# A lower bound from local energies: one Cl–O σ bond and two lone pairs of dichlorine monoxide with its O–Cl3 bond stretched to 2.30 Å

Dichlorine monoxide (Cl₂O, SMILES ClOCl, with its heavy atoms numbered from the left), with its O–Cl3 bond stretched from 1.69 to 2.30 Å. It lies in the xy plane. We keep 6 electrons in 4 atom-centred combinations of RHF/cc-pVDZ orbitals, and freeze the other 36. They are 1 = p(Cl3), 2 = pz(Cl3), 3 = p(O→Cl3), 4 = p(Cl3→O). Only the Coulomb integrals (pp|qq) and the larger exchange integrals (pq|pq) are kept, and the mean field of the others is included in h.

H = Σ h_pq E_pq + ½ Σ (pq|rs) (E_pq E_rs − δ_qr E_ps), where E_pq = a†_p↑ a_q↑ + a†_p↓ a_q↓. It is defined by these rounded integrals, in units of 5 millihartree, with h_pq = h_qp and (pq|rs) = (qp|rs) = (rs|pq). Any others are zero.
h11 = −524, h22 = −524, h33 = −385, h44 = −530, h34 = −20
(11|11) = 107, (11|22) = 95, (11|33) = 46, (11|44) = 94, (22|22) = 107, (22|33) = 46, (22|44) = 94, (33|33) = 158, (33|44) = 56, (44|44) = 105
(12|12) = 6, (14|14) = 6, (24|24) = 6

Proved bounds are rounded outwards, and the gaps between them come from the printed numbers. Means, estimates and other approximate numbers below are rounded one at a time, so a list of them can miss its exact total in the last digit, and one that shows as zero may just be small. The bounds and gains that are used to compare choices come from unrounded coefficients, so a proof with rounded ones can differ from them. Choices that are combined are tuned again together, so their gains do not simply add.

The aim is to bound the lowest energy E with three up and three down electrons from below, using only a guess at the sizes of the ground state's amplitudes.

## A trial state

For an upper bound use a Gutzwiller state ψ. Start from the determinant with these molecular orbitals, given as unnormalized combinations of orbitals 1 to 4:
two electrons in each of (1, 0, 0, 0), (0, 1, 0, 0) and (0, 0, 10, 9)
Expand it in occupations of the original orbitals, and multiply each term by g_p for every doubly occupied p, with g = (1, 1, 0.4, 0.4).
Let z1 be the number of electrons in orbital 1 minus one, m1 its up electrons minus its down electrons, and so on. Summing exactly over the determinants of ψ gives, after rounding,
⟨z⟩ ≈ (1.00, 1.00, 0.03, −0.03)
⟨z²⟩ ≈ (1.00, 1.00, 0.14, 0.14)
The off-diagonal elements of h contribute −27.65 to its energy and the rest of H −1814.63, both rounded up, so E ≤ −1842.28.

## One square for each pair of determinants

Choose any positive number u_I for each determinant I. If H connects I and J by the element t, take the vector v = u_J |I⟩ ± u_I |J⟩, with the sign of t. The nonnegative operator |t| v v†/(u_I u_J) has that same element, and has |t| u_J/u_I and |t| u_I/u_J on its diagonal. Subtracting one of these for every such pair leaves a diagonal operator, with the values
e_I = H_II − Σ_J |H_IJ| u_J/u_I, summed over J ≠ I.
So E is at least the lowest of these local energies, which is Barta's inequality. The off-diagonal elements of H are the h_pq, for an electron that moves between p and q, and the exchange integrals (pq|pq), for two opposite spins that change places or a pair that moves. Measure the local energies from −1825, the lowest H_II, and write a determinant by what each orbital holds.

Taking every u = 1 gives Gershgorin's bound.

The lowest local energies are those of these determinants, and of any with the same sum:
|22↑↓⟩: 0 − 2·20 = −40
|2↑↓2⟩: 0 − 20 = −20
|2220⟩: 67 − 2·20 − 2·6 = 15
So E ≥ −1825 − 40 = −1865. The mean local energy, weighted by u², is about 22.19.
That mean is the energy of u itself when the signs are ignored, so no choice of u can give a bound above it.

## Improving the guess

Raising u for a determinant raises its own local energy and lowers its neighbours'. So u should grow where the local energy is lowest. Take u to be a product of factors g^f, like a Jastrow factor, where each f is a simple function of the occupations. These are the families to try:
- each orbital's charge: z1, z2, z3, z4
- Gutzwiller factors: z1², z2², z3², z4²
- spins across the strong hops: m3 m4
- charges across the strong hops: z3 z4
- both ends of a strong hop charged: z3² z4²
- other pairs of charges: z1 z2, z1 z3, z1 z4, z2 z4
- other coupled spins: m1 m2, m1 m4, m2 m4
A family is promising if it accounts for much of the variation in the local energy. So each round shows the share of its variance, weighted by u², that a least-squares fit gains from the family. But the bound depends only on the lowest local energies, so a family helps only if it tells those determinants from their neighbours. The last column is the lowest local energy with that family added, when all the g are tuned to make it highest (computed, not proved). We take the best by that column, for up to four rounds. After each choice we tune the g with a preference for values near 1, round them, and then adjust them in steps of 0.01 to raise the bound. That preference, as well as the rounding, can leave the bound below the value in the table.

## Round 1

| family | share of the variance | lowest local energy |
| --- | --- | --- |
| each orbital's charge | 53% | −40.0 |
| Gutzwiller factors | 90% | −21.0 |
| spins across the strong hops | 32% | −21.0 |
| charges across the strong hops | 24% | −25.5 |
| both ends of a strong hop charged | 48% | −21.0 |
| other pairs of charges | 41% | −40.0 |
| other coupled spins | 32% | −40.0 |

Take Gutzwiller factors. Tuning, rounding and adjusting the g gives
u = 0.72^(z3²) · 0.73^(z4²)

The lowest local energies are those of these determinants, and of any with the same sum, where the ratios are shown rounded:
|22↑↓⟩: 0 − 40·0.5256 ≈ −21.02
|2↑↓2⟩: 0 − 20·0.9863 ≈ −19.73
|2220⟩: 67 − 40·1.9026 − 12·1.0000 ≈ −21.10
So E ≥ −1825 − 21.11 = −1846.11. The mean local energy, weighted by u², is about 9.72.

## Round 2

| family | share of the variance | lowest local energy |
| --- | --- | --- |
| each orbital's charge | 20% | −17.4 |
| spins across the strong hops | 3% | −21.0 |
| charges across the strong hops | 21% | −18.8 |
| both ends of a strong hop charged | 3% | −21.0 |
| other pairs of charges | 12% | −17.4 |
| other coupled spins | 3% | −21.0 |

Take each orbital's charge. Tuning, rounding and adjusting the g gives
u = 0.59^(z3²) · 0.75^(z4²) · 1.41^(z1) · 1.4^(z2) · 0.75^(z3) · 0.68^(z4)

The lowest local energies are those of these determinants, and of any with the same sum, where the ratios are shown rounded:
|22↑↓⟩: 0 − 20·0.4881 − 20·0.4012 ≈ −17.79
|2↑↓2⟩: 0 − 20·0.8676 ≈ −17.35
|2220⟩: 67 − 40·2.049 − 6·0.236 − 6·0.233 ≈ −17.77
So E ≥ −1825 − 17.79 = −1842.79. The mean local energy, weighted by u², is about −9.91.

## Round 3

| family | share of the variance | lowest local energy |
| --- | --- | --- |
| spins across the strong hops | 2% | −17.4 |
| charges across the strong hops | 2% | −17.4 |
| both ends of a strong hop charged | 2% | −17.4 |
| other pairs of charges | 2% | −17.4 |
| other coupled spins | 2% | −17.4 |

None of these beats the previous table's best by more than 2 millihartree, so stop.

## Where the slack is

The bound is about 0.51 below the upper bound. In ψ the squares account for 0.38 of that, and local energies above the lowest for 0.12. Rounding accounts for the remaining 0.01. A perfect u would give about −1842.44 (computed, not proved), which is the lowest energy if every off-diagonal element of H is made negative. The rest of the way to E is the price of ignoring the signs, which can't all be favourable around every loop of moves.

## Result

So −1842.79 ≤ E ≤ −1842.28 is proved for this Hamiltonian. The window is 0.51 wide (about 2.6 millihartree). Diagonalizing in floating point gives E ≈ −1842.43, which isn't part of the proof.

# The same method for two Be–S π bonds and one empty orbital of BeS at 1.55 Å

BeS, with its nuclei 1.55 Å apart along z. We keep 4 electrons in 5 atom-centred combinations of RHF/cc-pVTZ orbitals, and freeze the other 16. They are 1 = px(Be), 2 = px(S), 3 = py(Be), 4 = py(S), 5 = sp(Be). Only the Coulomb integrals (pp|qq) and the larger exchange integrals (pq|pq) are kept, and the mean field of the others is included in h.

H = Σ h_pq E_pq + ½ Σ (pq|rs) (E_pq E_rs − δ_qr E_ps), where E_pq = a†_p↑ a_q↑ + a†_p↓ a_q↓. It is defined by these rounded integrals, in units of 10 millihartree, with h_pq = h_qp and (pq|rs) = (qp|rs) = (rs|pq). Any others are zero.
h11 = −101, h22 = −149, h33 = −101, h44 = −149, h55 = −98, h12 = −12, h34 = −12
(11|11) = 38, (11|22) = 26, (11|33) = 34, (11|44) = 26, (11|55) = 34, (22|22) = 49, (22|33) = 26, (22|44) = 44, (22|55) = 22, (33|33) = 38, (33|44) = 26, (33|55) = 34, (44|44) = 49, (44|55) = 22, (55|55) = 43
(15|15) = 4, (24|24) = 3, (35|35) = 4

The aim is to bound the lowest energy E with two up and two down electrons from below, using only a guess at the sizes of the ground state's amplitudes.

## A trial state

For an upper bound use a Gutzwiller state ψ. Start from the determinant with these molecular orbitals, given as unnormalized combinations of orbitals 1 to 5:
two electrons in each of (1, 2, 0, 0, 0) and (0, 0, 1, 2, 0)
Expand it in occupations of the original orbitals, and multiply each term by g_p for every doubly occupied p, with g = (0.7, 0.7, 0.7, 0.7, 1).
Summing exactly over the determinants of ψ gives, after rounding,
⟨z⟩ ≈ (−0.45, 0.45, −0.45, 0.45, −1.00)
⟨z²⟩ ≈ (0.51, 0.51, 0.51, 0.51, 1.00)
The off-diagonal elements of h contribute −41.151 to its energy and the rest of H −327.289, both rounded up, so E ≤ −368.44.

## One square for each pair of determinants

The off-diagonal elements of H are the h_pq, for an electron that moves between p and q, and the exchange integrals (pq|pq), for two opposite spins that change places or a pair that moves. Measure the local energies from −345, the lowest H_II, and write a determinant by what each orbital holds.

Taking every u = 1 gives Gershgorin's bound.

The lowest local energies are those of these determinants, and of any with the same sum:
|020↑↓⟩: 0 − 3·12 = −36
|02↑↓0⟩: 9 − 4·12 = −39
|02020⟩: 17 − 4·12 = −31
So E ≥ −345 − 39 = −384. The mean local energy, weighted by u², is about 19.24.

## Improving the guess

Take u to be a product of factors g^f, like a Jastrow factor, where each f is a simple function of the occupations. These are the families to try:
- each orbital's charge: z1, z2, z3, z4, z5
- Gutzwiller factors: z1², z2², z3², z4², z5²
- spins across the strong hops: m1 m2, m3 m4
- charges across the strong hops: z1 z2, z3 z4
- both ends of a strong hop charged: z1² z2², z3² z4²
- other pairs of charges: z1 z3, z1 z4, z1 z5, z2 z4, z3 z5
- other coupled spins: m1 m5, m2 m4, m3 m5
The last column is the lowest local energy with that family added, when all the g are tuned to make it highest (computed, not proved).

## Round 1

| family | share of the variance | lowest local energy |
| --- | --- | --- |
| each orbital's charge | 82% | −32.6 |
| Gutzwiller factors | 15% | −39.0 |
| spins across the strong hops | 6% | −39.0 |
| charges across the strong hops | 3% | −39.0 |
| both ends of a strong hop charged | 2% | −39.0 |
| other pairs of charges | 56% | −29.9 |
| other coupled spins | 2% | −39.0 |

Take other pairs of charges. Tuning, rounding and adjusting the g gives
u = 1.94^(z1 z3) · 1.01^(z1 z4) · 1.63^(z1 z5) · 0.36^(z2 z4) · 1.63^(z3 z5)

The lowest local energies are those of these determinants, and of any with the same sum, where the ratios are shown rounded:
|0↑02↓⟩: 0 − 12·1.4462 − 24·0.5206 ≈ −29.85
|02↑↓0⟩: 9 − 24·0.6135 − 12·1.1271 − 12·0.8872 ≈ −29.90
|↑↓↑↓0⟩: 24 − 24·1.6300 − 24·0.6135 ≈ −29.84
So E ≥ −345 − 29.9 = −374.9. The mean local energy, weighted by u², is about 3.50.

## Round 2

| family | share of the variance | lowest local energy |
| --- | --- | --- |
| each orbital's charge | 31% | −29.8 |
| Gutzwiller factors | 40% | −26.1 |
| spins across the strong hops | 13% | −29.0 |
| charges across the strong hops | 8% | −29.0 |
| both ends of a strong hop charged | 4% | −29.0 |
| other coupled spins | 1% | −29.8 |

Take Gutzwiller factors. Tuning, rounding and adjusting the g gives
u = 2.12^(z1 z3) · 1.07^(z1 z4) · 2.04^(z1 z5) · 0.35^(z2 z4) · 2.03^(z3 z5) · 1.11^(z1²) · 0.74^(z2²) · 1.07^(z3²) · 0.77^(z4²)

The lowest local energies are those of these determinants, and of any with the same sum, where the ratios are shown rounded:
|0↑02↓⟩: 0 − 24·0.613 − 12·0.961 ≈ −26.24
|02↑↓0⟩: 9 − 24·0.5968 − 12·1.1598 − 12·0.5853 ≈ −26.26
|↑↓020⟩: 9 − 24·0.5979 − 12·1.1620 − 12·0.5806 ≈ −26.26
So E ≥ −345 − 26.27 = −371.27. The mean local energy, weighted by u², is about −3.81.

## Round 3

| family | share of the variance | lowest local energy |
| --- | --- | --- |
| each orbital's charge | 10% | −26.0 |
| spins across the strong hops | 18% | −26.1 |
| charges across the strong hops | 12% | −26.0 |
| both ends of a strong hop charged | 2% | −26.1 |
| other coupled spins | 3% | −26.1 |

None of these beats the previous table's best by more than 2 millihartree, so stop.

## Where the slack is

The bound is about 2.83 below the upper bound. In ψ the squares account for 1.94 of that, and local energies above the lowest for 0.89. A perfect u would give about −369.50 (computed, not proved), which is the lowest energy if every off-diagonal element of H is made negative. That is E itself, to these digits, so the fermions' signs cost nothing here.

## Result

So −371.27 ≤ E ≤ −368.44 is proved for this Hamiltonian. The window is 2.83 wide (about 28 millihartree). Diagonalizing in floating point gives E ≈ −369.50, which isn't part of the proof.

# The same method for 3 electrons in 4 orbitals of the radical cation of malonaldehyde enol with the three bonds at C2 in one plane

C₃H₄O₂⁺, the radical cation of malonaldehyde enol (SMILES O=C/C=C\O, with its heavy atoms numbered from the left), with the three bonds at C2 in one plane. Bond lengths in Å: O1–C2 1.18; C3–C4 1.36. We keep 3 electrons in 4 atom-centred combinations of ROHF/6-31G orbitals of the doublet, and freeze the other 34. They are 1 = p(O1), 2 = p(C2), 3 = p(C3), 4 = p(C4). Only the Coulomb integrals (pp|qq) are kept, and the mean field of the others is included in h. Off-diagonal elements of h that are smaller than 30 millihartree are dropped.

H = Σ h_pq E_pq + ½ Σ (pq|rs) (E_pq E_rs − δ_qr E_ps), where E_pq = a†_p↑ a_q↑ + a†_p↓ a_q↓. It is defined by these rounded integrals, in units of 5 millihartree, with h_pq = h_qp and (pq|rs) = (qp|rs) = (rs|pq). Any others are zero.
h11 = −283, h22 = −254, h33 = −224, h44 = −168, h12 = −36, h23 = −24, h34 = −28
(11|11) = 166, (11|22) = 75, (11|33) = 42, (11|44) = 29, (22|22) = 130, (22|33) = 63, (22|44) = 40, (33|33) = 123, (33|44) = 62, (44|44) = 114

The aim is to bound the lowest energy E with two up and one down electron from below, using only a guess at the sizes of the ground state's amplitudes.

## A trial state

For an upper bound use a Gutzwiller state ψ. Start from the determinant with these molecular orbitals, given as unnormalized combinations of orbitals 1 to 4:
two electrons in (20, 11, 5, 2)
one up electron in (−7, 2, 20, 14)
Expand it in occupations of the original orbitals, and multiply each term by g_p for every doubly occupied p, with g = (0.4, 0.95, 0.7, 0.7).
Summing exactly over the determinants of ψ gives, after rounding,
⟨z⟩ ≈ (0.10, −0.15, −0.29, −0.66)
⟨z²⟩ ≈ (0.29, 0.34, 0.35, 0.67)
The off-diagonal elements of h contribute −101.368 to its energy and the rest of H −552.677, both rounded up, so E ≤ −654.04.

## One square for each pair of determinants

The off-diagonal elements of H are the h_pq, for an electron that moves between p and q. Measure the local energies from −581, the lowest H_II, and write a determinant by what each orbital holds.

Taking every u = 1 gives Gershgorin's bound.

The lowest local energies are those of these determinants, and of any with the same sum:
|↑↓↑0⟩: 0 − 2·36 − 2·24 − 28 = −148
|↓↑↑0⟩: 0 − 2·36 − 28 = −100
|↑↓0↑⟩: 20 − 2·36 − 28 − 24 = −104
So E ≥ −581 − 148 = −729. The mean local energy, weighted by u², is about −22.21.

## Improving the guess

Take u to be a product of factors g^f, like a Jastrow factor, where each f is a simple function of the occupations. These are the families to try:
- each orbital's charge: z1, z2, z3, z4
- Gutzwiller factors: z1², z2², z3², z4²
- each orbital's spin: m1, m2, m3, m4
- spins across the strong hops: m1 m2, m2 m3, m3 m4
- charges across the strong hops: z1 z2, z2 z3, z3 z4
- both ends of a strong hop charged: z1² z2², z2² z3², z3² z4²
- other pairs of charges: z1 z3, z1 z4, z2 z4
The last column is the lowest local energy with that family added, when all the g are tuned to make it highest (computed, not proved).

## Round 1

| family | share of the variance | lowest local energy |
| --- | --- | --- |
| each orbital's charge | 42% | −133.4 |
| Gutzwiller factors | 40% | −101.4 |
| each orbital's spin | 3% | −124.3 |
| spins across the strong hops | 18% | −102.8 |
| charges across the strong hops | 26% | −120.2 |
| both ends of a strong hop charged | 30% | −114.4 |
| other pairs of charges | 42% | −148.0 |

Take Gutzwiller factors. Tuning, rounding and adjusting the g gives
u = 0.78^(z1²) · 0.89^(z2²) · 0.79^(z3²) · 1.26^(z4²)

The lowest local energies are those of these determinants, and of any with the same sum, where the ratios are shown rounded:
|↑↓0↑⟩: 20 − 72·0.694 − 28·1.595 − 24·1.127 ≈ −101.68
|20↑0⟩: 41 − 72·1.44051 − 24·0.88764 − 28·0.62698 ≈ −101.58
|020↑⟩: 115 − 72·1.4405 − 48·1.4223 − 28·1.5949 ≈ −101.64
So E ≥ −581 − 101.68 = −682.68. The mean local energy, weighted by u², is about −33.75.

## Round 2

| family | share of the variance | lowest local energy |
| --- | --- | --- |
| each orbital's charge | 43% | −100.6 |
| each orbital's spin | 1% | −98.8 |
| spins across the strong hops | 6% | −91.9 |
| charges across the strong hops | 60% | −90.6 |
| both ends of a strong hop charged | 3% | −93.4 |
| other pairs of charges | 38% | −95.2 |

Take charges across the strong hops. Tuning, rounding and adjusting the g gives
u = 0.47^(z1²) · 0.57^(z2²) · 0.77^(z3²) · 1.2^(z4²) · 0.39^(z1 z2) · 0.92^(z2 z3) · 0.77^(z3 z4)

The lowest local energies are those of these determinants, and of any with the same sum, where the ratios are shown rounded:
|↑↓↑0⟩: 0 − 72·0.68692 − 28·0.64167 − 24·0.61957 − 24·0.36734 ≈ −91.11
|↑↓0↑⟩: 20 − 28·1.558 − 36·0.747 − 36·0.632 − 24·0.740 ≈ −91.03
|↑020⟩: 57 − 48·1.6140 − 56·0.7667 − 36·0.7586 ≈ −90.72
So E ≥ −581 − 91.12 = −672.12. The mean local energy, weighted by u², is about −55.39.

## Round 3

| family | share of the variance | lowest local energy |
| --- | --- | --- |
| each orbital's charge | 23% | −85.9 |
| each orbital's spin | 5% | −89.5 |
| spins across the strong hops | 19% | −84.3 |
| both ends of a strong hop charged | 0% | −88.4 |
| other pairs of charges | 23% | −85.9 |

Take spins across the strong hops. Tuning, rounding and adjusting the g gives
u = 0.69^(z1²) · 0.92^(z2²) · 0.66^(z3²) · 0.8^(z4²) · 0.45^(z1 z2) · 0.86^(z2 z3) · 0.71^(z3 z4) · 0.51^(m1 m2) · 0.91^(m2 m3) · 1.24^(m3 m4)

The lowest local energies are those of these determinants, and of any with the same sum, where the ratios are shown rounded:
|↑↑↓0⟩: 0 − 24·1.77438 − 24·0.89446 − 28·0.75075 ≈ −85.07
|20↑0⟩: 41 − 36·1.527 − 36·1.265 − 28·0.710 − 24·0.229 ≈ −84.89
|200↑⟩: 71 − 72·1.6162 − 28·1.4094 ≈ −84.83
So E ≥ −581 − 85.08 = −666.08. The mean local energy, weighted by u², is about −59.04.

## Round 4

| family | share of the variance | lowest local energy |
| --- | --- | --- |
| each orbital's charge | 29% | −76.4 |
| each orbital's spin | 2% | −82.3 |
| both ends of a strong hop charged | 0% | −82.3 |
| other pairs of charges | 29% | −76.4 |

Take each orbital's charge. Tuning, rounding and adjusting the g gives
u = 0.53^(z1²) · 0.87^(z2²) · 0.69^(z3²) · 0.51^(z4²) · 0.39^(z1 z2) · 0.87^(z2 z3) · 0.72^(z3 z4) · 0.53^(m1 m2) · 0.89^(m2 m3) · 1.31^(m3 m4) · 1.41^(z1) · 1.13^(z2) · 1.04^(z3) · 0.6^(z4)

The lowest local energies are those of these determinants, and of any with the same sum, where the ratios are shown rounded:
|↑↑↓0⟩: 0 − 24·1.481 − 24·0.906 − 28·0.695 ≈ −76.75
|↑↓↑0⟩: 0 − 36·0.6959 − 28·0.6947 − 36·0.4469 − 24·0.4160 − 24·0.2546 ≈ −76.69
|↑↓0↑⟩: 20 − 28·1.4395 − 36·0.6802 − 36·0.5772 − 24·0.4695 ≈ −76.84
So E ≥ −581 − 76.85 = −657.85. The mean local energy, weighted by u², is about −68.88.

## Where the slack is

The bound is about 3.81 below the upper bound. In ψ the squares account for 2.25 of that, and local energies above the lowest for 1.56. A perfect u would make all the local energies equal, and give about −654.64 (computed, not proved), which is the lowest energy if every off-diagonal element of H is made negative. That is E itself, to these digits, so the fermions' signs cost nothing here.

## Result

So −657.85 ≤ E ≤ −654.04 is proved for this Hamiltonian. The window is 3.81 wide (about 19 millihartree). Diagonalizing in floating point gives E ≈ −654.64, which isn't part of the proof.

# The same method for the π electrons of cytosine with the three bonds at N1 each 32° out of plane

Cytosine (C₄H₅N₃O, SMILES Nc1cc[nH]c(=O)n1, with its heavy atoms numbered from the left), with the three bonds at N1 each 32° out of plane. Bond lengths in Å: C3–C4 1.36; C6–O 1.21; C2–N8 1.31. We keep 8 electrons in 7 atom-centred combinations of RHF/6-31G orbitals, and freeze the other 50. They are 1 = p(C2), 2 = p(C3), 3 = p(C4), 4 = p(N5), 5 = p(C6), 6 = p(O), 7 = p(N8). Only the Coulomb integrals (pp|qq) are kept, and the mean field of the others is included in h. Off-diagonal elements of h that are smaller than 30 millihartree are dropped.

H = Σ h_pq E_pq + ½ Σ (pq|rs) (E_pq E_rs − δ_qr E_ps), where E_pq = a†_p↑ a_q↑ + a†_p↓ a_q↓. It is defined by these rounded integrals, in units of 5 millihartree, with h_pq = h_qp and (pq|rs) = (qp|rs) = (rs|pq). Any others are zero.
h11 = −388, h22 = −394, h33 = −417, h44 = −503, h55 = −484, h66 = −448, h77 = −455, h12 = −27, h17 = −33, h23 = −30, h34 = −28, h45 = −25, h56 = −35, h57 = −30
(11|11) = 125, (11|22) = 63, (11|33) = 41, (11|44) = 37, (11|55) = 43, (11|66) = 30, (11|77) = 69, (22|22) = 123, (22|33) = 66, (22|44) = 42, (22|55) = 36, (22|66) = 26, (22|77) = 41, (33|33) = 127, (33|44) = 67, (33|55) = 41, (33|66) = 29, (33|77) = 36, (44|44) = 142, (44|55) = 65, (44|66) = 45, (44|77) = 42, (55|55) = 132, (55|66) = 74, (55|77) = 68, (66|66) = 162, (66|77) = 44, (77|77) = 144

The aim is to bound the lowest energy E with four up and four down electrons from below, using only a guess at the sizes of the ground state's amplitudes.

## A trial state

For an upper bound use a Gutzwiller state ψ. Start from the determinant with these molecular orbitals, given as unnormalized combinations of orbitals 1 to 7:
two electrons in each of (−5, −4, 14, 50, 11, −4, 0), (28, −1, −9, 1, 15, −2, 50), (−4, 2, 1, −1, 19, 50, −2) and (18, 50, 36, −2, −6, 2, −1)
Expand it in occupations of the original orbitals, and multiply each term by g_p for every doubly occupied p, with g = (0.7, 0.65, 0.7, 0.65, 0.9, 0.5, 0.65).
Summing exactly over the determinants of ψ gives, after rounding,
⟨z⟩ ≈ (−0.23, 0.13, −0.09, 0.64, −0.16, 0.45, 0.24)
⟨z²⟩ ≈ (0.40, 0.37, 0.37, 0.67, 0.43, 0.51, 0.40)
The off-diagonal elements of h contribute −241.46 to its energy and the rest of H −2080.91, both rounded up, so E ≤ −2322.37.

## One square for each pair of determinants

The off-diagonal elements of H are the h_pq, for an electron that moves between p and q. Measure the local energies from −2147, the lowest H_II, and write a determinant by what each orbital holds.

Taking every u = 1 gives Gershgorin's bound.

The lowest local energies are those of these determinants, and of any with the same sum:
|↑↓↑2↑↓↓⟩: 0 − 4·30 − 2·35 − 2·33 − 2·27 − 28 − 25 = −363
|↑↓↑↓↑2↓⟩: 25 − 4·30 − 2·33 − 2·28 − 2·27 − 2·25 − 35 = −356
|0202022⟩: 78 − 4·30 − 2·35 − 2·33 − 2·28 − 2·27 − 2·25 = −338
So E ≥ −2147 − 363 = −2510. The mean local energy, weighted by u², is about −78.55.

## Improving the guess

Take u to be a product of factors g^f, like a Jastrow factor, where each f is a simple function of the occupations. These are the families to try:
- each orbital's charge: z1, z2, z3, z4, z5, z6, z7
- Gutzwiller factors: z1², z2², z3², z4², z5², z6², z7²
- spins across the strong hops: m1 m2, m1 m7, m2 m3, m3 m4, m4 m5, m5 m6, m5 m7
- charges across the strong hops: z1 z2, z1 z7, z2 z3, z3 z4, z4 z5, z5 z6, z5 z7
- both ends of a strong hop charged: z1² z2², z1² z7², z2² z3², z3² z4², z4² z5², z5² z6², z5² z7²
- other pairs of charges: z1 z3, z1 z5, z2 z4, z2 z7, z4 z6, z4 z7, z6 z7
The last column is the lowest local energy with that family added, when all the g are tuned to make it highest (computed, not proved).

## Round 1

| family | share of the variance | lowest local energy |
| --- | --- | --- |
| each orbital's charge | 26% | −352.0 |
| Gutzwiller factors | 28% | −333.7 |
| spins across the strong hops | 16% | −336.5 |
| charges across the strong hops | 33% | −348.3 |
| both ends of a strong hop charged | 17% | −350.7 |
| other pairs of charges | 21% | −363.0 |

Take Gutzwiller factors. Tuning, rounding and adjusting the g gives
u = 0.79^(z1²) · 1.15^(z2²) · 0.73^(z3²) · 1.55^(z4²) · 0.84^(z5²) · 1.62^(z6²) · 1.09^(z7²)

The lowest local energies are those of these determinants, and of any with the same sum, where the ratios are shown rounded:
|↑↓↑2↑↓↓⟩: 0 − 70·1.3608 − 66·0.8611 − 60·0.9156 − 60·0.8395 − 54·0.9085 − 25·0.5419 − 28·0.4710 ≈ −333.19
|↑↓↑↓2↑↓⟩: 38 − 35·1.92857 − 56·1.13150 − 66·0.86110 − 60·0.83950 − 54·0.90850 − 25·1.84524 − 30·1.29762 ≈ −334.19
|0202022⟩: 78 − 66·1.1613 − 60·1.1912 − 60·1.0922 − 54·1.1007 − 70·0.7349 − 56·0.8838 − 50·0.7680 ≈ −334.42
So E ≥ −2147 − 334.43 = −2481.43. The mean local energy, weighted by u², is about −54.24.

## Round 2

| family | share of the variance | lowest local energy |
| --- | --- | --- |
| each orbital's charge | 30% | −300.3 |
| spins across the strong hops | 8% | −283.5 |
| charges across the strong hops | 40% | −245.6 |
| both ends of a strong hop charged | 1% | −271.6 |
| other pairs of charges | 14% | −260.4 |

Take charges across the strong hops. Tuning, rounding and adjusting the g gives
u = 0.75^(z1²) · 0.64^(z2²) · 0.6^(z3²) · 0.96^(z4²) · 0.62^(z5²) · 0.77^(z6²) · 0.74^(z7²) · 0.77^(z1 z2) · 0.76^(z1 z7) · 0.6^(z2 z3) · 0.8^(z3 z4) · 0.78^(z4 z5) · 0.65^(z5 z6) · 0.75^(z5 z7)

The lowest local energies are those of these determinants, and of any with the same sum, where the ratios are shown rounded:
|↑↓↑202↓⟩: 25 − 70·1.0620 − 50·0.8518 − 54·0.6234 − 33·0.9737 − 30·0.8000 − 30·0.6051 − 33·0.5477 − 30·0.5120 − 28·0.4875 ≈ −246.96
|↑↓022↑↓⟩: 69 − 56·1.7806 − 35·1.5922 − 30·1.5302 − 33·0.9737 − 27·1.0390 − 30·0.8533 − 33·0.5477 − 27·0.3740 ≈ −246.30
|20022↑↓⟩: 173 − 56·2.96771 − 54·2.67361 − 35·1.59222 − 30·1.16294 − 33·0.56980 ≈ −246.99
So E ≥ −2147 − 246.99 = −2393.99. The mean local energy, weighted by u², is about −131.27.

## Round 3

| family | share of the variance | lowest local energy |
| --- | --- | --- |
| each orbital's charge | 34% | −233.9 |
| spins across the strong hops | 22% | −216.5 |
| both ends of a strong hop charged | 1% | −237.4 |
| other pairs of charges | 35% | −237.0 |

Take spins across the strong hops. Tuning, rounding and adjusting the g gives
u = 1.04^(z1²) · 0.7^(z2²) · 0.72^(z3²) · 1.02^(z4²) · 0.81^(z5²) · 0.78^(z6²) · 0.8^(z7²) · 0.8^(z1 z2) · 0.82^(z1 z7) · 0.59^(z2 z3) · 0.8^(z3 z4) · 0.81^(z4 z5) · 0.55^(z5 z6) · 0.77^(z5 z7) · 0.87^(m1 m2) · 0.8^(m1 m7) · 0.83^(m2 m3) · 0.86^(m3 m4) · 0.88^(m4 m5) · 0.69^(m5 m6) · 0.9^(m5 m7)

The lowest local energies are those of these determinants, and of any with the same sum, where the ratios are shown rounded:
|↑↓↑2↓↑↓⟩: 0 − 66·0.78465 − 35·1.08727 − 54·0.52569 − 35·0.71336 − 30·0.77106 − 28·0.66578 − 25·0.70793 − 30·0.49348 ≈ −217.47
|0↑2↓↓↑2⟩: 73 − 28·1.9396 − 33·1.5734 − 30·1.4131 − 35·1.1697 − 33·0.9646 − 27·0.9355 − 35·0.6935 − 30·0.6510 ≈ −217.46
|↑20↓220⟩: 178 − 30·3.4099 − 30·1.8851 − 25·2.2037 − 30·1.6900 − 33·1.2513 − 30·1.0553 − 28·1.0319 − 27·1.0690 ≈ −217.35
So E ≥ −2147 − 217.48 = −2364.48. The mean local energy, weighted by u², is about −140.03.

## Round 4

| family | share of the variance | lowest local energy |
| --- | --- | --- |
| each orbital's charge | 37% | −203.3 |
| both ends of a strong hop charged | 0% | −215.1 |
| other pairs of charges | 37% | −205.3 |

Take each orbital's charge. Tuning, rounding and adjusting the g gives
u = 0.86^(z1²) · 0.8^(z2²) · 0.8^(z3²) · 0.8^(z4²) · 0.92^(z5²) · 0.68^(z6²) · 0.76^(z7²) · 0.8^(z1 z2) · 0.73^(z1 z7) · 0.72^(z2 z3) · 0.75^(z3 z4) · 0.86^(z4 z5) · 0.64^(z5 z6) · 0.85^(z5 z7) · 0.86^(m1 m2) · 0.81^(m1 m7) · 0.81^(m2 m3) · 0.85^(m3 m4) · 0.87^(m4 m5) · 0.69^(m5 m6) · 0.9^(m5 m7) · 0.7^(z1) · 0.86^(z2) · 1.51^(z4) · 0.96^(z5) · 1.3^(z6) · 0.88^(z7)

The lowest local energies are those of these determinants, and of any with the same sum, where the ratios are shown rounded:
|↑↑↓2↑↓↓⟩: 0 − 35·0.9558 − 33·0.9541 − 30·0.9600 − 30·0.7301 − 33·0.6037 − 28·0.6166 − 35·0.3855 − 25·0.5342 − 30·0.4410 − 30·0.3882 ≈ −204.55
|0202↑↓2⟩: 62 − 60·0.96899 − 35·1.24945 − 33·0.97496 − 54·0.57844 − 33·0.78972 − 28·0.75561 − 30·0.57205 − 28·0.57192 − 35·0.36409 − 25·0.32160 ≈ −204.46
|↑0220↓2⟩: 114 − 30·2.2674 − 30·1.8519 − 30·1.3696 − 27·1.3026 − 25·1.4025 − 33·0.9564 − 30·0.7083 − 25·0.6677 − 35·0.3990 ≈ −204.37
So E ≥ −2147 − 204.56 = −2351.56. The mean local energy, weighted by u², is about −166.26.

## Where the slack is

The bound is about 29.19 below the upper bound. In ψ the squares account for 10.15 of that, and local energies above the lowest for 19.03. Rounding accounts for the remaining 0.01. A perfect u would make all the local energies equal, and give about −2326.53 (computed, not proved), which is the lowest energy if every off-diagonal element of H is made negative. The rest of the way to E is the price of ignoring the signs, which can't all be favourable around every loop of moves.

## Result

So −2351.56 ≤ E ≤ −2322.37 is proved for this Hamiltonian. The window is 29.19 wide (about 146 millihartree). Diagonalizing in floating point gives E ≈ −2324.81, which isn't part of the proof.